Bound states of a waveguide link with two leads

· · · · · · A ·
← B · C · D E ·
· F · G · H · ·
· I J K L M N O
P Q · · · · · ·
R · · · · · · ·
S → · · · · · ·

The lettered columns are 3, 2, 3, 3, 1, 2, 2 and 2 wide, and the rows, from the top, 2, 3, 2, 1, 1, 2 and 3 high. Each arrow continues its row or column to infinity. With hard walls, bound the eigenvalues λₙ of −∇² below the continuum.

Bounds are rounded outwards (lower ones down, upper ones up). Gaps and binding energies come from the printed numbers.

The leads are 3 wide, so the continuum's edge is π²/9 = 1.096623. Hersch's method gives each shared border its own number p, and adds p∫ψ² over that border to the energy on one side and −p∫ψ² on the other, which changes nothing in total. Each piece then separates into intervals with these Robin coefficients at their ends (∞ at walls), and λ₁ is at least the lowest piece's level. The table gives each interval's two coefficients and its ground state, with rounded constants and coordinates measured within the piece, and adds up the exact levels, each rounded down.

piece | x ends: ground state | y ends: ground state | level ≥
A | (∞, ∞): sin(πx/2) | (−1.2, ∞): sinh(1.18(2−y)) | 2.467 − 1.390 = 1.077
B | (0.35, ∞): sin(0.960(2−x)) | (−0.3, ∞): sin(0.181(3−y)) | 0.921 + 0.032 = 0.953
C | (∞, ∞): sin(πx/3) | (−0.4, ∞): sinh(0.263(3−y)) | 1.096 − 0.070 = 1.026
D | (∞, 0.3): sin(0.940x) | (−0.2, ∞): sin(0.351(3−y)) | 0.883 + 0.123 = 1.006
E | (−0.3, ∞): sin(0.526(2−x)) | (∞, 1.2): sin(0.843y) | 0.277 + 0.710 = 0.987
F | (∞, ∞): sin(πx/2) | (−1.2, 0.3): cosh(1.21(2−y) + 0.25) | 2.467 − 1.468 = 0.999
G | (∞, ∞): sin(πx/3) | (−0.3, 0.4): sinh(0.256(2−y) + 0.76) | 1.096 − 0.066 = 1.030
H | (∞, ∞): sin(πx/2) | (−1.2, 0.2): cosh(1.21(2−y) + 0.17) | 2.467 − 1.473 = 0.994
I | (∞, 2.9): sin(1.35x) | (−0.9, 1.2): sinh(0.844(1−y) + 0.87) | 1.829 − 0.712 = 1.117
J | (−2.9, 1.4): cosh(2.90(3−x) + 0.53) | (∞, ∞): sin(πy) | −8.411 + 9.869 = 1.458
K | (−1.4, 2.9): sinh(1.40(3−x) + 0.53) | (∞, 0.3): sin(1.74y) | −1.960 + 3.032 = 1.072
L | (−2.9, 1.8): cosh(2.90(1−x) + 0.72) | (∞, ∞): sin(πy) | −8.434 + 9.869 = 1.435
M | (−1.8, 2.9): sinh(1.80(2−x) + 0.73) | (∞, 1.2): sin(2.09y) | −3.238 + 4.375 = 1.137
N | (−2.9, 2.9): exp(−2.9x) | (∞, ∞): sin(πy) | −8.410 + 9.869 = 1.459
O | (−2.9, ∞): sinh(2.90(2−x)) | (∞, ∞): sin(πy) | −8.410 + 9.869 = 1.459
P | (∞, 1.7): sin(0.887x) | (−0.9, ∞): sin(0.542(1−y)) | 0.786 + 0.294 = 1.080
Q | (−1.7, ∞): sinh(1.70(2−x)) | (∞, 0.9): sin(1.99y) | −2.877 + 3.978 = 1.101
R | (∞, ∞): sin(πx/3) | (−0.4, 0.9): sinh(0.288(2−y) + 0.33) | 1.096 − 0.083 = 1.013
S | (∞, 0.35): sin(0.682x) | (∞, 0.4): sin(0.697y) | 0.464 + 0.486 = 0.950

The leads at B and S, with p = −0.35, have π²/9 − 0.35² ≥ 0.974. So λ₁ ≥ 0.950.

Cutting off a lead 1.5 widths down with a Robin wall of coefficient κ leaves a tail that costs at least its threshold minus κ². So λₙ is at least the smaller of that and the cut region's n-th level, which finite elements bound by Lehmann–Goerisch. The same functions, with tails that decay at the rate κ, give upper bounds. Binding is the edge minus the upper bound.

n | κ | lower | upper | binding/edge | gap/binding
1 | 0.24 | 1.03894 | 1.03897 | 5.26% | 0.052%

Neumann cuts at the arrows' tails leave level 2 at or above 1.364, so exactly one level lies below the edge. The maps give the trial probabilities in percent (uncertified).

n = 1, with 38% in the leads:
 ·  ·  ·  ·  ·  · <1  ·
 · <1  · <1  · <1 <1  ·
 · <1  · <1  · <1  ·  ·
 · <1 <1 <1 <1 <1 <1 <1
<1 <1  ·  ·  ·  ·  ·  ·
13  ·  ·  ·  ·  ·  ·  ·
49  ·  ·  ·  ·  ·  ·  ·